Raising a lower bound with T1 and T2 operators, a few at a time: 7 electrons in 5 orbitals of HOO···H···OOH with H1 1.01 Å from O2 and 1.67 Å from O5, with one electron removed

The reacting complex HOO···H···OOH, with H1 1.01 Å from O2 and 1.67 Å from O5, in a straight line. It lies in the xy plane. We keep 7 electrons in 5 localized ROHF/6-31G orbitals of the doublet, and freeze the other 28. Filled in the mean field: 1 = σ(H1–O2), 2 = p(O5), 3 = pz(O2). Half filled: 4 = pz(O5). Empty: 5 = σ*(H1–O2).

Let a_p and b_p remove an up and a down electron from orbital p, and E_pq = a_p†a_q + b_p†b_q. Then H = Σ h_pq E_pq + ½ Σ (pq|rs) (E_pq E_rs − δ_qr E_ps) is defined by these rounded integrals, with h_pq = h_qp and (pq|rs) = (qp|rs) = (rs|pq). Any others are set to zero. That can drop small repulsion integrals, apart from their mean field, which we add to h. With that and the rounding, this H is only a model of the active space. Energies are in millihartree.
h11 = −3858, h22 = −3048, h33 = −3164, h44 = −2915, h55 = −2643, h12 = 19, h15 = 262, h25 = 8, h34 = 5
(11|11) = 854, (11|22) = 260, (11|33) = 668, (11|44) = 238, (11|55) = 703, (22|22) = 799, (22|33) = 201, (22|44) = 710, (22|55) = 330, (33|33) = 791, (33|44) = 190, (33|55) = 541, (44|44) = 780, (44|55) = 299, (55|55) = 678
(12|12) = 3, (13|13) = 66, (15|15) = 178, (24|24) = 38, (25|25) = 27, (35|35) = 24, (45|45) = 4
(11|12) = 4, (11|15) = −101, (11|25) = −55, (11|34) = −7, (22|12) = 6, (22|15) = 53, (22|25) = 85, (22|34) = 7, (33|12) = 12, (33|15) = −170, (33|25) = −39, (33|34) = −11, (44|12) = 6, (44|15) = 44, (44|25) = 77, (44|34) = 8, (55|12) = −9, (55|15) = 3, (55|25) = −47, (55|34) = −4
(12|15) = −19, (12|25) = 5, (13|23) = 3, (13|35) = −32, (15|25) = −2, (15|34) = 4, (23|35) = −2, (24|45) = 7

Here we take one electron away, and keep the same orbitals and geometry.

E₀ is the lowest energy of this finite-basis H for N↑ = 3 up and N↓ = 3 down electrons. Write u_p = a_p†a_p and d_p = b_p†b_p for the occupations. ⟨H⟩ is linear in the moments, the expectation values of normal-ordered products, which make up the reduced density matrices (RDMs). As H is real, we can take the state to be real, so that a product and its adjoint have the same moment. We also average every state over exchanging up and down, so that ⟨d1⟩ = ⟨u1⟩ and so on. Minimizing ⟨H⟩ over all values of the moments that meet a chosen set of necessary conditions is a semidefinite program, and gives a lower bound (the variational 2-RDM method, or bootstrap).

The N-representability conditions that we impose are:
- Sum rules: ⟨(N↑ − 3)X⟩ = ⟨(N↓ − 3)X⟩ = 0, where X is 1, a_p†a_q or b_p†b_q.
- The square O†O has ⟨O†O⟩ ≥ 0 for every real combination O of the operators in a chosen basis, so that their moment matrix ⟨A†B⟩ is positive semidefinite. It has a block for each way of changing N↑ and N↓, up to exchanging them: a†a (with b†b and 1), a†b, aa, ba, a†a†, a†b†, a and a†. Complete blocks give the P (pair), Q (hole pair) and G (particle–hole) conditions.

For a cubic operator O, the three-body terms cancel in the anticommutator {O†, O} = O†O + OO†, which we take as its square. So ⟨{O†, O}⟩ ≥ 0 is one more condition on the same moments (Erdahl). Cubic operators in the basis get blocks of their own, with entries ⟨{A†, B}⟩. The blocks are a†aa (with b†ba) and b†aa, which if complete give the T2 condition, and aaa and baa, which give T1. As in the T2′ condition, block a†aa can also take linear operators L′ and L″, through ⟨(O + L′)†(O + L′) + (O + L″)(O + L″)†⟩ ≥ 0. We still write this as ⟨{O†, O}⟩, counting L′ and L″ among O's terms and marking them, as in a1′ and a1″.

This H is small enough to diagonalize, so we do that first. To make a trial state, we take the main kets of the exact lowest state, and optimize and round their amplitudes. This trial state, which we don't normalize, gives an upper bound. In its kets, pq creates the singlet pair a_p†b_q† + a_q†b_p†, and pp creates a_p†b_p†.
ψ = 500|11 22 34⟩ − 45|15 22 34⟩ − 39|11 25 34⟩ + 32|11 22 33⟩ − 25|22 34 55⟩ + 13|13 22 45⟩ − 11|11 22 44⟩ − 10|11 24 35⟩ − 10|11 34 55⟩ − 4|12 34 55⟩
Its energy is U ≈ −13532.477. The orbitals hold 1.97, 1.99, 1.00, 1.00 and 0.04 electrons. By the gap we mean U minus the lower bound, and by a gain or loss a rise or fall of the lower bound. We also use E₀ to judge our progress and decide when to stop.

We start with every linear and quadratic operator in the basis. The bound is then −13539.20.

At each step we look for single operators or small groups that would rule out the current minimizer, and shortlist them, mainly by cheap estimates that use ψ. We try each candidate by solving again, and keep the one that raises the bound most per operator. Those that we show or work through are picked afterwards: the winner, and a sample that favours large gains and violations. Choices are made before rounding, and ties or very near ties are broken arbitrarily. Gains, losses and computed bounds follow from the rounded gaps, so a very small gain or loss shows as zero. Moments, matrix entries, weights and other diagnostics are each rounded from unrounded values, so they can disagree in the last digits, or show as zero when small. Numbers are computed in floating point unless they are called proved. Proved bounds are rounded outwards, and the windows between them come from the printed numbers. By the minimizer we mean the optimal moments, taken near their analytic centre if they aren't unique.

In tables, O combines the new operators, and perhaps some already in the basis, so that its square has a negative average at the minimizer.

Steps 1 to 4, showing only what we keep:
step | gap | add | O | ⟨{O†, O}⟩ | in ψ | gain
1 | 6.72 | b3†a4a2 | b3†a4a2 | −0.0058 | 0.00056 | 1.43
2 | 5.29 | b3†a3a2 | b3†a4a2 + 0.05 b3†a3a2 | −0.0014 | 0.00074 | 0.39
3 | 4.90 | b3†a5a4 | b3†a4a2 − 0.3 b3†a5a4 | −0.00079 | 0.00074 | 0.31
4 | 4.59 | b2a2a1, b5a5a1 | b5a5a1 + 0.04 b2a2a1 | −0.0010 | 0.00047 | 0.44

Step 5. The gap is 4.15. We try 48 candidates, and show 7.
Gains from some candidates: b3†a4a1 → 0.03; b4†a5a4, b5†a2a1 and b5†a5a2 → 0.17; b1a2a1 → 0.09; b1a5a1 → 0.10; b1a5a1, b1a5a2 and b2a5a2 → 0.26; b2a5a1 and b3a5a4 → 0.05; b2a5a2 → 0.03.
A larger group can help where its members can't. So when progress is slow, we may also add many of a block's operators at once, and repeatedly drop those that the certificate needs least. Of the groups along the way that are small enough for one step (never over 14) and keep over 15% of the gain that the pruning starts with, we take the one that gains most per operator. Blocks that are hardly violated or lack fewer than four operators are left out. A dash means that the operators added gain too little to be worth pruning, or that pruning left no such group. In block a†aa the pruning starts from only 64 of the missing operators.
block | lowest eigenvalue if complete | missing operators | gain from all | group left by pruning | its gain | per operator
a†aa | −0.0085 | 185 | 3.89 | u1a5, u3a2, u4a2, d1a2, d1a5, b1†b5a5, d2a1, b2†b1a5, d3a2, b4†b2a4, d5a2, a2′, a5″ | 1.59 | 0.12
b†aa | −0.0030 | 47 | 1.79 | b1†a4a2, b2†a4a1, b2†a5a1, b3†a5a3, b4†a2a1, b4†a5a1, b4†a5a4, b5†a2a1, b5†a4a1, b5†a5a1, b5†a4a2, b5†a5a2, b5†a5a4 | 1.05 | 0.081
baa | −0.0035 | 48 | 1.74 | b1a2a1, b1a5a1, b2a5a2 | 0.44 | 0.15
We keep b1a2a1, b1a5a1 and b2a5a2.

The dual solution is a certificate: it writes ⟨H⟩ as the bound plus nonnegative terms, such as weighted squares. A term's slack is its value in ψ, so the slacks add up to the gap and show where the bound, or ψ, falls short. In a tight certificate, an operator's square can therefore have a large weight only if the operator nearly annihilates ψ. A certificate's split into squares isn't unique, so squares that we quote in different places can come from different splits.

Step 6. The gap is 3.71. We try 48 candidates.
Slack in each block or other part of the certificate, leaving out any that rounds to zero: a†a 1.65, a†b 0.23, ba 0.02, a†a† 0.16, a†b† 1.13, b†aa 0.26, baa 0.26.
As a check, we then solve for each operator not yet in block baa, with these gains: b3a2a1 → 0.00; b4a2a1 → 0.00; b5a2a1 → 0.02; b1a3a1 → 0.00; b2a3a1 → 0.00; b3a3a1 → 0.04; b4a3a1 → 0.00; b5a3a1 → 0.00; b1a4a1 → 0.00; b2a4a1 → 0.00; b3a4a1 → 0.01; b4a4a1 → 0.01; b5a4a1 → 0.00; b2a5a1 → 0.06; b3a5a1 → 0.00; b4a5a1 → 0.00; b1a3a2 → 0.00; b2a3a2 → 0.00; b3a3a2 → 0.00; b4a3a2 → 0.00; b5a3a2 → 0.00; b1a4a2 → 0.00; b2a4a2 → 0.00; b3a4a2 → 0.00; b4a4a2 → 0.01; b5a4a2 → 0.00; b1a5a2 → 0.05; b3a5a2 → 0.00; b4a5a2 → 0.00; b5a5a2 → 0.03; b1a4a3 → 0.01; b2a4a3 → 0.00; b3a4a3 → 0.00; b4a4a3 → 0.00; b5a4a3 → 0.01; b1a5a3 → 0.00; b2a5a3 → 0.00; b3a5a3 → 0.09; b4a5a3 → 0.08; b5a5a3 → 0.00; b1a5a4 → 0.00; b2a5a4 → 0.00; b3a5a4 → 0.08; b4a5a4 → 0.10; b5a5a4 → 0.00.
The best of these is also the best of our candidates. We keep b4a5a4, which takes three electrons from pz(O5) and σ*(H1–O2). The new certificate has b4a5a4 in the square of b1a5a1 − 0.64 b2a5a2 − 0.44 b5a5a1 − 0.13 b4a5a4 + …, with weight 224, and its cross terms with b4a5a4 supply 38 of the coefficient 76 of ⟨a2†b2†b4a4⟩ in ⟨H⟩.

If a square averages to −v at the minimizer, forcing it up to zero should raise the bound by about kv²/2, where k is its stiffness. A new operator often gains more than that, since it allows other squares too. One extra solve gives the stiffness of every square: 1/k = gᵀ(∇²Φ)⁻¹g, where g is the gradient of that average with respect to the independent moments, and Φ = −μ Σ log det is the interior-point solver's barrier, summed over the blocks and scalar inequalities, at the central path's point with μ = gap/200.

Step 7. The gap is 3.61. We try 31 candidates, and show 8.
Terms with most slack, taking at most one from each block: the square of a1†b3† + a3†b1† − 0.17 a3†b5† − 0.17 a5†b3† + … with weight 125 has 0.5; the square of a1†a5 + b1†b5 − 0.84 u1 + 2.51 + … with weight 202 has 0.5.
(a) The minimizer has ⟨u3⟩ = 0.505 (0.501 in ψ) and ⟨u5⟩ = 0.0209 (0.0184 in ψ). For A = b3a5a1, B = b5a3a1 and C = b3a2a1,
⟨{A†, A}⟩ = 1 − ⟨u1⟩ − ⟨u3⟩ − ⟨u5⟩ + ⟨u1u5⟩ + ⟨u1d3⟩ + ⟨u3d5⟩ = 0.0010
⟨{A†, B}⟩ = ⟨a3†b5†b3a5⟩ = −0.0053, ⟨{B†, B}⟩ = 1 − ⟨u1⟩ − ⟨u3⟩ − ⟨u5⟩ + ⟨u1u3⟩ + ⟨u1d5⟩ + ⟨u3d5⟩ = 0.007
⟨{A†, C}⟩ = −⟨a2†a5⟩ + ⟨u1a2†a5⟩ + ⟨d3a2†a5⟩ = −0.024, ⟨{B†, C}⟩ = ⟨a2†b3†b5a3⟩ = 0.02, ⟨{C†, C}⟩ = 1 − ⟨u1⟩ − ⟨u2⟩ − ⟨u3⟩ + ⟨u1u2⟩ + ⟨u1d3⟩ + ⟨u2d3⟩ = 0.50
So O = A + 0.5B + 0.03C has ⟨{O†, O}⟩ = −0.0029, against 0.00085 in ψ.
Adding b3a2a1, b5a3a1 and b3a5a1 would give the enlarged matrix the lowest eigenvalue −0.0024, whose eigenvector's square has stiffness 97000, which suggests a gain of 0.28. They gain 0.35, though none of them helps alone.
(b) The minimizer has ⟨u5⟩ = 0.0209 (0.0184 in ψ). For A = b5a5a1, B = b5a4a3, C = b1a5a1 and D = b2a2a1,
⟨{A†, A}⟩ = 1 − ⟨u1⟩ − 2⟨u5⟩ + ⟨u1u5⟩ + ⟨u1d5⟩ + ⟨u5d5⟩ = 0.001205
⟨{A†, B}⟩ = ⟨a1†a5†a4a3⟩ = 0.00055, ⟨{B†, B}⟩ = 1 − ⟨u3⟩ − ⟨u4⟩ − ⟨u5⟩ + ⟨u3u4⟩ + ⟨u3d5⟩ + ⟨u4d5⟩ = 0.0034
⟨{A†, C}⟩ = −⟨a1†a5⟩ + ⟨d1a1†a5⟩ + ⟨d5a1†a5⟩ = −0.00069, ⟨{B†, C}⟩ = 0, ⟨{C†, C}⟩ = 1 − 2⟨u1⟩ − ⟨u5⟩ + ⟨u1u5⟩ + ⟨u1d1⟩ + ⟨u1d5⟩ = 0.0058
⟨{A†, D}⟩ = ⟨a2†b2†b5a5⟩ = −0.03254, ⟨{B†, D}⟩ = 0, ⟨{C†, D}⟩ = ⟨a1†b5†b2a2⟩ = −0.0033, ⟨{D†, D}⟩ = 1 − ⟨u1⟩ − 2⟨u2⟩ + ⟨u1u2⟩ + ⟨u1d2⟩ + ⟨u2d2⟩ = 0.970
So O = A − 0.16B + 0.14C + 0.03D has ⟨{O†, O}⟩ = −0.000071, against 0.00013 in ψ.
Adding b5a4a3 would give eigenvalue −0.000083 and stiffness 850000, so we expect less than 0.01. It gains 0.01.
Gains from other candidates: b2†a4a3 → 0.09; b5a2a1 → 0.02; b5a3a1 and b3a5a1 → 0.17; b1a5a2 → 0.06; b5a5a2 → 0.04; b3a5a4 → 0.01.
We keep b3a2a1, b5a3a1 and b3a5a1. To see why b3a5a1 and b3a2a1 go together, note that b3a5a1|11 25 34⟩ = b3a2a1|11 22 34⟩. These kets have amplitudes −39 and 500 in ψ, so they cancel in b3a5a1 + 0.078 b3a2a1. Its square averages to 0.0014 in ψ, against 0.0027 for b3a5a1 alone. The new certificate has b3a2a1 in the square of b3a5a1 + 0.44 b5a3a1 + 0.04 b3a2a1, with weight 219.

Step 8. The gap is 3.26. We try 30 candidates, and show 8.
(a) The minimizer has ⟨u5⟩ = 0.0210 (0.0184 in ψ) and ⟨a2†a5⟩ = −0.0677 (−0.0650 in ψ; coefficient 32 in ⟨H⟩). For A = b5a5a1 and B = b2a5a1,
⟨{A†, A}⟩ = 1 − ⟨u1⟩ − 2⟨u5⟩ + ⟨u1u5⟩ + ⟨u1d5⟩ + ⟨u5d5⟩ = 0.0011
⟨{A†, B}⟩ = −⟨a2†a5⟩ + ⟨d1a2†a5⟩ + ⟨d5a2†a5⟩ = 0.0034, ⟨{B†, B}⟩ = 1 − ⟨u1⟩ − ⟨u2⟩ − ⟨u5⟩ + ⟨u1u5⟩ + ⟨u1d2⟩ + ⟨u2d5⟩ = 0.0057
So O = A − 0.5B has ⟨{O†, O}⟩ = −0.00088, against 0.00037 in ψ.
Adding b2a5a1 would give eigenvalue −0.00095 and stiffness 180000, so we expect 0.08. It gains 0.19.
(b) The minimizer has ⟨u1d2⟩ = 0.977 (0.982 in ψ) and ⟨u5⟩ = 0.0210 (0.0184 in ψ). For A = b1a5a2 and B = b1a2a1,
⟨{A†, A}⟩ = 1 − ⟨u1⟩ − ⟨u2⟩ − ⟨u5⟩ + ⟨u1d2⟩ + ⟨u1d5⟩ + ⟨u2u5⟩ = 0.00996
⟨{A†, B}⟩ = ⟨a1†a5⟩ − ⟨d1a1†a5⟩ − ⟨u2a1†a5⟩ = 0.1004, ⟨{B†, B}⟩ = 1 − 2⟨u1⟩ − ⟨u2⟩ + ⟨u1u2⟩ + ⟨u1d1⟩ + ⟨u1d2⟩ = 0.968
So O = A − 0.1B has ⟨{O†, O}⟩ = −0.00044, against 0.00039 in ψ.
Adding b1a5a2 would give eigenvalue −0.00077 and stiffness 54000, so we expect 0.02. It gains 0.04.
(c) The minimizer has ⟨u2u4⟩ = 0.493 (0.497 in ψ) and ⟨u5d5⟩ = 0.0050 (0.0029 in ψ). For A = b5†a5a2, B = b3†a4a2, C = b3†a5a4 and D = b5†a2a1,
⟨{A†, A}⟩ = ⟨u5⟩ + ⟨u2u5⟩ − ⟨u2d5⟩ − ⟨u5d5⟩ = 0.0108
⟨{A†, B}⟩ = −⟨a3†b5†b4a5⟩ = −0.0009, ⟨{B†, B}⟩ = ⟨u3⟩ + ⟨u2u4⟩ − ⟨u2d3⟩ − ⟨u3d4⟩ = 0.0006
⟨{A†, C}⟩ = −⟨a2†b3†b5a4⟩ = 0.0022, ⟨{B†, C}⟩ = −⟨u4a2†a5⟩ + ⟨d3a2†a5⟩ = 0.0012, ⟨{C†, C}⟩ = ⟨u3⟩ − ⟨u3d4⟩ − ⟨u3d5⟩ + ⟨u4u5⟩ = 0.0056
⟨{A†, D}⟩ = −⟨u2a1†a5⟩ + ⟨d5a1†a5⟩ = 0.0998, ⟨{B†, D}⟩ = ⟨a1†b3†b5a4⟩ = −0.002, ⟨{C†, D}⟩ = 0, ⟨{D†, D}⟩ = ⟨u5⟩ + ⟨u1u2⟩ − ⟨u1d5⟩ − ⟨u2d5⟩ = 0.96
So O = A + 0.8B − 0.5C − 0.1D has ⟨{O†, O}⟩ = −0.0021, against 0.0013 in ψ.
Adding b5†a2a1 and b5†a5a2 would give eigenvalue −0.0012 and stiffness 34000, so we expect 0.02. They gain 0.02, and separately they gain 0.00 and 0.02.
Gains from other candidates: b4†a5a4, b5†a2a1 and b5†a5a2 → 0.11; b5†a5a2 → 0.02; b3a3a1 → 0.03; b5a5a2 → 0.05; b3a5a3 → 0.02.
We keep b2a5a1, which takes three electrons from σ(H1–O2), p(O5) and σ*(H1–O2). Since b2a5a1 takes an electron from the nearly empty σ*(H1–O2), and its adjoint puts an electron into the nearly full p(O5), both nearly annihilate ψ, and its square averages to only 0.0049 there. The new certificate has b2a5a1 in the square of b5a5a1 − 0.27 b2a5a1 + 0.03 b4a5a4 + 0.015 b2a5a2 + …, with weight 572, and its cross terms with b2a5a1 supply −4.8 of the coefficient −28 of ⟨u5a1†a2⟩ in ⟨H⟩.

Step 9. The gap is 3.07. We try 45 candidates, and show 8.
The minimizer has ⟨u4d5⟩ = 0.0139 (0.0114 in ψ). For A = b4†a5a1 and B = b4†a5a2,
⟨{A†, A}⟩ = ⟨u4⟩ + ⟨u1u5⟩ − ⟨u1d4⟩ − ⟨u4d5⟩ = 0.00090
⟨{A†, B}⟩ = ⟨u5a1†a2⟩ − ⟨d4a1†a2⟩ = −0.00240, ⟨{B†, B}⟩ = ⟨u4⟩ + ⟨u2u5⟩ − ⟨u2d4⟩ − ⟨u4d5⟩ = 0.00567
So O = A + 0.4B has ⟨{O†, O}⟩ = −0.00011, against 0.00087 in ψ.
Adding b4†a5a1 and b4†a5a2 would give eigenvalue −0.000094 and stiffness 51000, so we expect less than 0.01. They gain 0.00.
Other candidates:
add | lowest eigenvector of the enlarged matrix | eigenvalue −v | eigenvector's square in ψ | k | kv²/2 | gain
b3†a4a1 | b3†a4a2 − 0.2 b3†a5a4 + 0.2 b3†a4a1 + … | −0.000092 | 0.00030 | 1400000 | 0.01 | 0.02
b4†a5a1, b4†a5a2, b4†a4a3 | 0.9 b4†a5a1 + 0.4 b4†a5a2 + 0.2 b4†a4a3 | −0.00031 | 0.00074 | 47000 | <0.01 | 0.00
b4†a4a2 | b3†a4a2 − 0.2 b3†a5a4 − 0.02 b4†a4a2 + … | −0.00012 | 0.00042 | 2200000 | 0.02 | 0.03
b1a5a2 | 0.8 b1a5a2 + 0.5 b2a5a1 + 0.3 b2a5a2 − 0.2 b1a5a1 + … | −0.00080 | 0.00058 | 27000 | 0.01 | 0.01
b5a5a2 | 0.6 b1a5a1 − 0.6 b5a5a2 − 0.4 b2a5a2 − 0.2 b5a5a1 + … | −0.00031 | 0.00035 | 110000 | 0.01 | 0.04
b3a4a3 | 0.9 b3a5a1 + 0.4 b5a3a1 + 0.3 b3a4a3 + 0.04 b3a2a1 | −0.00043 | 0.00042 | 58000 | 0.01 | 0.00
b1a5a3 | b3a5a1 − 0.2 b1a5a3 + 0.1 b5a3a1 + 0.05 b3a2a1 | −0.00030 | 0.00071 | 430000 | 0.02 | 0.05
We keep b1a5a3, which takes three electrons from σ(H1–O2), pz(O2) and σ*(H1–O2). Since b1a5a3 takes an electron from the nearly empty σ*(H1–O2), and its adjoint puts an electron into the nearly full σ(H1–O2), both nearly annihilate ψ, and its square averages to only 0.016 there. The new certificate has b1a5a3 in the square of b3a5a1 + 0.27 b5a3a1 − 0.14 b1a5a3 + 0.05 b3a2a1, with weight 337.

Step 10. The gap is 3.02. We try 48 candidates, and show 9.
The minimizer has ⟨u1d2⟩ = 0.978 (0.982 in ψ) and ⟨u5⟩ = 0.0209 (0.0184 in ψ). For A = b1a5a2, B = b2a5a1, C = b2a5a2 and D = b1a2a1,
⟨{A†, A}⟩ = 1 − ⟨u1⟩ − ⟨u2⟩ − ⟨u5⟩ + ⟨u1d2⟩ + ⟨u1d5⟩ + ⟨u2u5⟩ = 0.01040
⟨{A†, B}⟩ = ⟨a1†b2†b1a2⟩ = −0.00023, ⟨{B†, B}⟩ = 1 − ⟨u1⟩ − ⟨u2⟩ − ⟨u5⟩ + ⟨u1u5⟩ + ⟨u1d2⟩ + ⟨u2d5⟩ = 0.0053
⟨{A†, C}⟩ = −⟨a1†a2⟩ + ⟨d2a1†a2⟩ + ⟨d5a1†a2⟩ = −0.00062, ⟨{B†, C}⟩ = −⟨a1†a2⟩ + ⟨u5a1†a2⟩ + ⟨d2a1†a2⟩ = −0.0075, ⟨{C†, C}⟩ = 1 − 2⟨u2⟩ − ⟨u5⟩ + ⟨u2u5⟩ + ⟨u2d2⟩ + ⟨u2d5⟩ = 0.0126
⟨{A†, D}⟩ = ⟨a1†a5⟩ − ⟨d1a1†a5⟩ − ⟨u2a1†a5⟩ = 0.1004, ⟨{B†, D}⟩ = ⟨a1†b2†b5a2⟩ = 0.0008, ⟨{C†, D}⟩ = −⟨a1†b1†b5a2⟩ = 0.0039, ⟨{D†, D}⟩ = 1 − 2⟨u1⟩ − ⟨u2⟩ + ⟨u1u2⟩ + ⟨u1d1⟩ + ⟨u1d2⟩ = 0.968
So O = A + 0.6B + 0.4C − 0.1D has ⟨{O†, O}⟩ = −0.00086, against 0.0010 in ψ.
Adding b1a5a2 would give eigenvalue −0.00073 and stiffness 34000, so we expect 0.01. It gains 0.02.
Other candidates:
add | eigenvector | −v | in ψ | k | kv²/2 | gain
b3†a4a3, b4†a4a3, b5†a5a4 | 0.8 b3†a4a3 − 0.4 b4†a4a3 + 0.4 b5†a5a4 | −0.00042 | 0.00033 | 12000 | <0.01 | 0.00
b3†a5a3 | 0.9 b3†a4a2 − 0.4 b3†a5a4 − 0.024 b3†a5a3 + … | −0.00013 | 0.00030 | 720000 | 0.01 | 0.02
b4†a4a2 | b3†a4a2 − 0.2 b3†a5a4 − 0.021 b4†a4a2 + … | −0.00012 | 0.00042 | 2000000 | 0.01 | 0.03
b4a2a1, b1a4a1, b4a5a1 | 0.8 b3a5a1 − 0.5 b4a5a1 + 0.2 b5a3a1 − 0.1 b1a5a3 + … | −0.0011 | 0.00082 | 25000 | 0.02 | 0.05
b4a2a1, b4a5a1 | 0.9 b3a5a1 − 0.4 b4a5a1 + 0.2 b5a3a1 − 0.1 b1a5a3 + … | −0.0010 | 0.00084 | 31000 | 0.02 | 0.05
b1a3a2 | 0.9 b3a5a1 − 0.4 b1a5a3 + 0.05 b3a2a1 + 0.03 b1a3a2 + … | −0.00019 | 0.00078 | 790000 | 0.01 | 0.03
b5a3a2 | 0.9 b3a5a1 − 0.2 b1a5a3 + 0.2 b5a3a1 − 0.1 b5a3a2 + … | −0.000075 | 0.00063 | 2900000 | 0.01 | 0.02
b5a5a2 | 0.8 b5a5a2 − 0.4 b1a5a1 + 0.3 b2a5a2 + 0.2 b5a5a1 + … | −0.00051 | 0.00027 | 46000 | 0.01 | 0.05
We keep b5a5a2, which takes three electrons from p(O5) and σ*(H1–O2).

Step 11. The gap is 2.966. We try 48 candidates, and show 7.
Gains from some candidates: b3†a5a3 → 0.012; b4†a4a2 → 0.032; b4†a4a3 and b5†a5a3 → 0.000; b4a2a1 and b4a5a1 → 0.061; b5a2a1 → 0.037; b1a4a1, b5a4a1 and b4a5a1 → 0.007; b1a5a2 → 0.039.
We again add many operators at once and prune them. In block a†aa the pruning starts from only 64 of the missing operators.
block | lowest eigenvalue if complete | missing operators | gain from all | group left by pruning | its gain | per operator
a†aa | −0.0064 | 185 | 2.706 | u1a5, u2a5, u4a5, d1a2, d1a5, b1†b5a5, d2a2, d3a5, d4a2, b4†b2a4, b5†b1a1, d5a2, a5′, a5″ | 0.359 | 0.026
b†aa | −0.0028 | 47 | 0.864 | b1†a4a2, b1†a5a4, b2†a4a1, b2†a5a4, b3†a4a3, b4†a4a2, b4†a5a4, b5†a2a1, b5†a4a1, b5†a5a1, b5†a4a2, b5†a5a2, b5†a5a4 | 0.374 | 0.029
baa | −0.0032 | 38 | 0.554 | b2a3a1, b1a3a2 | 0.101 | 0.051
We keep b2a3a1 and b1a3a2.

Step 12. The gap is 2.865. We try 47 candidates, and show 9.
add | eigenvector | −v | in ψ | k | kv²/2 | gain
b1†a5a3, b4†a4a3, b5†a5a3 | 0.9 b4†a4a3 + 0.4 b5†a5a3 + 0.03 b1†a5a3 | −0.0010 | 0.00057 | 11000 | 0.006 | 0.006
b2†a4a3 | 0.9 b3†a4a2 + 0.3 b2†a4a3 − 0.2 b3†a5a4 + … | −0.00012 | 0.00042 | 490000 | 0.004 | 0.019
b4†a4a2 | b3†a4a2 − 0.2 b3†a5a4 − 0.03 b4†a4a2 + … | −0.00020 | 0.00043 | 1400000 | 0.028 | 0.054
b5†a4a3 | 0.9 b3†a4a2 − 0.4 b5†a4a3 − 0.3 b3†a5a4 + … | −0.00016 | 0.00043 | 140000 | 0.002 | 0.018
b4a2a1 | b3a5a1 − 0.3 b1a5a3 + 0.08 b5a3a1 − 0.023 b4a2a1 + … | −0.00025 | 0.00062 | 470000 | 0.015 | 0.036
b4a2a1, b2a4a1, b4a5a1 | 0.7 b3a5a1 − 0.7 b4a5a1 + 0.3 b5a3a1 − 0.07 b4a2a1 + … | −0.0021 | 0.0014 | 24000 | 0.053 | 0.093
b4a2a1, b4a5a1 | 0.8 b3a5a1 − 0.5 b4a5a1 + 0.2 b5a3a1 − 0.2 b1a5a3 + … | −0.0015 | 0.00093 | 27000 | 0.030 | 0.078
b5a2a1 | 0.9 b5a2a1 − 0.3 b2a5a1 − 0.2 b5a5a2 − 0.1 b5a5a1 + … | −0.00056 | 0.00034 | 71000 | 0.011 | 0.038
b3a4a1 | b5a5a1 − 0.3 b2a5a1 − 0.09 b5a5a2 + 0.009 b3a4a1 + … | −0.000042 | 0.00018 | 2900000 | 0.003 | 0.006
We keep b4†a4a2, which takes two electrons from p(O5) and pz(O5) and puts one into pz(O5). Note that b3†a4a2|11 22 44⟩ = −b4†a4a2|11 22 34⟩. These kets have amplitudes −11 and 500 in ψ, so they cancel in b3†a4a2 − 0.022 b4†a4a2. Its square averages to 0.00033 in ψ, against 0.00056 for b3†a4a2 alone. The new certificate has b4†a4a2 in the square of b3†a4a2 − 0.22 b3†a5a4 − 0.012 b4†a4a2 + …, with weight 566, and its cross terms with b4†a4a2 supply 14 of the coefficient 28 of ⟨d2a3†a4⟩ in ⟨H⟩.

Step 13. The gap is 2.811. We try 48 candidates, and show 9.
(a) The minimizer has ⟨u1u2⟩ = 0.977 (0.982 in ψ) and ⟨u5⟩ = 0.0207 (0.0184 in ψ). For A = b5a2a1, B = b1a2a1 and C = b2a2a1,
⟨{A†, A}⟩ = 1 − ⟨u1⟩ − ⟨u2⟩ − ⟨u5⟩ + ⟨u1u2⟩ + ⟨u1d5⟩ + ⟨u2d5⟩ = 0.01493
⟨{A†, B}⟩ = −⟨a1†a5⟩ + ⟨d1a1†a5⟩ + ⟨d2a1†a5⟩ = −0.1002, ⟨{B†, B}⟩ = 1 − 2⟨u1⟩ − ⟨u2⟩ + ⟨u1u2⟩ + ⟨u1d1⟩ + ⟨u1d2⟩ = 0.968
⟨{A†, C}⟩ = −⟨a2†a5⟩ + ⟨d1a2†a5⟩ + ⟨d2a2†a5⟩ = −0.0694, ⟨{B†, C}⟩ = −⟨a1†a2⟩ + ⟨d1a1†a2⟩ + ⟨d2a1†a2⟩ = −0.008, ⟨{C†, C}⟩ = 1 − ⟨u1⟩ − 2⟨u2⟩ + ⟨u1u2⟩ + ⟨u1d2⟩ + ⟨u2d2⟩ = 0.97
So O = A + 0.1B + 0.07C has ⟨{O†, O}⟩ = −0.00051, against 0.00030 in ψ.
Adding b5a2a1 would give eigenvalue −0.00071 and stiffness 55000, so we expect 0.014. It gains 0.047.
(b) The minimizer has ⟨u3⟩ = 0.5040 (0.5009 in ψ) and ⟨u5⟩ = 0.0207 (0.0184 in ψ). For A = b3a5a1, B = b5a3a1, C = b3a2a1 and D = b2a4a1,
⟨{A†, A}⟩ = 1 − ⟨u1⟩ − ⟨u3⟩ − ⟨u5⟩ + ⟨u1u5⟩ + ⟨u1d3⟩ + ⟨u3d5⟩ = 0.003306
⟨{A†, B}⟩ = ⟨a3†b5†b3a5⟩ = −0.004693, ⟨{B†, B}⟩ = 1 − ⟨u1⟩ − ⟨u3⟩ − ⟨u5⟩ + ⟨u1u3⟩ + ⟨u1d5⟩ + ⟨u3d5⟩ = 0.00940
⟨{A†, C}⟩ = −⟨a2†a5⟩ + ⟨u1a2†a5⟩ + ⟨d3a2†a5⟩ = −0.02642, ⟨{B†, C}⟩ = ⟨a2†b3†b5a3⟩ = 0.00987, ⟨{C†, C}⟩ = 1 − ⟨u1⟩ − ⟨u2⟩ − ⟨u3⟩ + ⟨u1u2⟩ + ⟨u1d3⟩ + ⟨u2d3⟩ = 0.493
⟨{A†, D}⟩ = ⟨a2†b4†b5a3⟩ = −0.0007, ⟨{B†, D}⟩ = ⟨a2†b4†b3a5⟩ = 0.0122, ⟨{C†, D}⟩ = ⟨a2†b3†b2a4⟩ = −0.001, ⟨{D†, D}⟩ = 1 − ⟨u1⟩ − ⟨u2⟩ − ⟨u4⟩ + ⟨u1u4⟩ + ⟨u1d2⟩ + ⟨u2d4⟩ = 0.49
So O = A + 0.46B + 0.044C − 0.01D has ⟨{O†, O}⟩ = −0.000042, against 0.00063 in ψ.
Adding b2a4a1 would give eigenvalue −0.00025 and stiffness 730000, so we expect 0.023. It gains 0.057.
Gains from other candidates: b3†a5a3 → 0.034; b4†a5a4, b5†a2a1 and b5†a5a2 → 0.033; b4†a5a4, b5†a5a1 and b5†a5a2 → 0.058; b5†a2a1 and b5†a5a2 → 0.010; b4a2a1 → 0.055; b1a5a2 → 0.038; b4a5a2 → 0.039.
We keep b2a4a1, which takes three electrons from σ(H1–O2), p(O5) and pz(O5). The new certificate has b2a4a1 in the square of b5a3a1 + 0.8 b1a5a3 − 0.13 b3a5a1 − 0.012 b2a4a1 + …, with weight 304.

Step 14. The gap is 2.754. We try 48 candidates, and show 9.
(a) The minimizer has ⟨u2u4⟩ = 0.4940 (0.4971 in ψ). For A = b3†a4a2, B = b3†a5a4, C = b5†a5a2 and D = b4†a4a2,
⟨{A†, A}⟩ = ⟨u3⟩ + ⟨u2u4⟩ − ⟨u2d3⟩ − ⟨u3d4⟩ = 0.000660
⟨{A†, B}⟩ = −⟨u4a2†a5⟩ + ⟨d3a2†a5⟩ = 0.001246, ⟨{B†, B}⟩ = ⟨u3⟩ − ⟨u3d4⟩ − ⟨u3d5⟩ + ⟨u4u5⟩ = 0.00395
⟨{A†, C}⟩ = −⟨a3†b5†b4a5⟩ = −0.00075, ⟨{B†, C}⟩ = −⟨a2†b3†b5a4⟩ = 0.00170, ⟨{C†, C}⟩ = ⟨u5⟩ + ⟨u2u5⟩ − ⟨u2d5⟩ − ⟨u5d5⟩ = 0.0114
⟨{A†, D}⟩ = ⟨a3†a4⟩ − ⟨d2a3†a4⟩ − ⟨d4a3†a4⟩ = 0.01495, ⟨{B†, D}⟩ = ⟨a2†b3†b4a5⟩ = 0.0157, ⟨{C†, D}⟩ = −⟨a4†b5†b4a5⟩ = −0.0078, ⟨{D†, D}⟩ = ⟨u4⟩ + ⟨u2u4⟩ − ⟨u2d4⟩ − ⟨u4d4⟩ = 0.497
So O = A − 0.3B + 0.1C − 0.02D has ⟨{O†, O}⟩ = −0.000050, against 0.00058 in ψ.
Adding b5†a5a2 would give eigenvalue −0.000079 and stiffness 1300000, so we expect 0.004. It gains 0.007.
(b) The minimizer has ⟨u1u2⟩ = 0.977 (0.982 in ψ) and ⟨u5⟩ = 0.0207 (0.0184 in ψ). For A = b5a2a1, B = b2a5a1 and C = b1a2a1,
⟨{A†, A}⟩ = 1 − ⟨u1⟩ − ⟨u2⟩ − ⟨u5⟩ + ⟨u1u2⟩ + ⟨u1d5⟩ + ⟨u2d5⟩ = 0.0149
⟨{A†, B}⟩ = ⟨a2†b5†b2a5⟩ = 0.0056, ⟨{B†, B}⟩ = 1 − ⟨u1⟩ − ⟨u2⟩ − ⟨u5⟩ + ⟨u1u5⟩ + ⟨u1d2⟩ + ⟨u2d5⟩ = 0.0052
⟨{A†, C}⟩ = −⟨a1†a5⟩ + ⟨d1a1†a5⟩ + ⟨d2a1†a5⟩ = −0.1002, ⟨{B†, C}⟩ = ⟨a1†b2†b5a2⟩ = 0.001, ⟨{C†, C}⟩ = 1 − 2⟨u1⟩ − ⟨u2⟩ + ⟨u1u2⟩ + ⟨u1d1⟩ + ⟨u1d2⟩ = 0.97
So O = A − 0.9B + 0.1C has ⟨{O†, O}⟩ = −0.0015, against 0.00085 in ψ.
Adding b5a2a1 would give eigenvalue −0.00092 and stiffness 49000, so we expect 0.021. It gains 0.067.
Gains from other candidates: b1†a5a3, b4†a4a3 and b5†a5a3 → 0.004; b2†a4a3 → 0.013; b4a2a1, b1a4a1 and b4a5a1 → 0.030; b4a5a1 and b4a5a2 → 0.017; b4a4a2 → 0.002; b1a5a2 → 0.033; b3a5a4 → 0.009.
We keep b5a2a1, which takes three electrons from σ(H1–O2), p(O5) and σ*(H1–O2). Note that b5a2a1|15 22 34⟩ = b1a2a1|11 22 34⟩. These kets have amplitudes −45 and 500 in ψ, so they cancel in b5a2a1 + 0.09 b1a2a1. Its square averages to 0.0049 in ψ, against 0.015 for b5a2a1 alone. The new certificate has b5a2a1 in the square of b5a2a1 − 0.66 b5a5a2 + 0.59 b1a5a1 + 0.19 b1a2a1 + …, with weight 75, and its cross terms with b5a2a1 supply 99 of the coefficient 192 of ⟨u2a1†a5⟩ in ⟨H⟩.

At steps 6, 9 and 12 we also tried adding many operators at once and pruning them, but got no better small group. With 20 operators added, the bound is −13535.164 and the gap is 2.687. We stop here, after trying two more steps and undoing them, because they gain little per operator. The first one's best candidate, b1a5a2, would gain only 0.031. Adding many operators at once and pruning them gives no better small group.

To judge what completing one block would gain, we can add up kv²/2 over the negative eigenvectors that it would have at the last minimizer:
block | lowest eigenvalue | Σ kv²/2 | gain
a†aa | −0.0070 | 2.8 | 2.428
b†aa | −0.0026 | 0.26 | 0.661
aaa | 0 | 0 | 0.000
baa | −0.0031 | 0.19 | 0.345
Completing every cubic block would leave a gap of 0.186.

To see which of the first 13 choices still matter, we take each out of the final basis in turn:
operators | gain when added | loss if removed now
b3†a4a2 | 1.43 | 1.07
b3†a3a2 | 0.39 | 0.057
b3†a5a4 | 0.31 | 0.234
b2a2a1, b5a5a1 | 0.44 | 0.69
b1a2a1, b1a5a1, b2a5a2 | 0.44 | 0.74
b4a5a4 | 0.10 | 0.177
b3a2a1, b5a3a1, b3a5a1 | 0.35 | 0.78
b2a5a1 | 0.19 | 0.180
b1a5a3 | 0.05 | 0.260
b5a5a2 | 0.05 | 0.117
b2a3a1, b1a3a2 | 0.101 | 0.198
b4†a4a2 | 0.054 | 0.090
b2a4a1 | 0.057 | 0.077

Call an orbital full if it holds over 1.5 electrons in ψ, empty if under 0.5, and otherwise half-full. This is what the bound loses when a whole class of operators is taken out of the basis, leaving aside the constant and any linear operators:
takes electrons from | puts them into | operators | loss
full, half-full | half-full | 3 | 1.07
empty, half-full | half-full | 1 | 0.234
full, full, full | – | 2 | 0.37
full, full, half-full | – | 4 | 0.49
empty, full, full | – | 4 | 0.96
empty, full, half-full | – | 3 | 0.78
empty, empty, full | – | 2 | 0.52
empty, half-full, half-full | – | 1 | 0.177

The sum-of-squares certificate for the conditions that we chose, rounded to rational numbers and verified in exact arithmetic, proves E₀ ≥ −13535.165. These are some of its main squares:
weight | operator | slack
468 | b1†b5 + 0.52 a1†a5 − 0.35 u3 + 0.71 + … | 0.20
77 | u3 + d3 + 0.79 u1 − 2.29 + … | 0.31
328 | b5a3a1 + 0.75 b1a5a3 − 0.06 b1a3a2 + 0.06 b3a5a1 + … | 0.17
317 | b1a5a1 − 0.63 b2a5a2 − 0.31 b5a5a2 + 0.15 b5a2a1 + … | 0.21
258 | b3a5a1 − 0.35 b1a5a3 + 0.05 b3a2a1 + 0.03 b1a3a2 + … | 0.14
65 | b5a2a1 − 0.57 b2a5a1 − 0.56 b5a5a2 + 0.14 b1a2a1 + … | 0.04

With the trial state, we have proved −13535.165 ≤ E₀ ≤ −13532.477, a window of 2.688. Our earlier diagonalization gave E₀ ≈ −13532.567, so the lower bound is off by 2.598 and the upper by 0.090.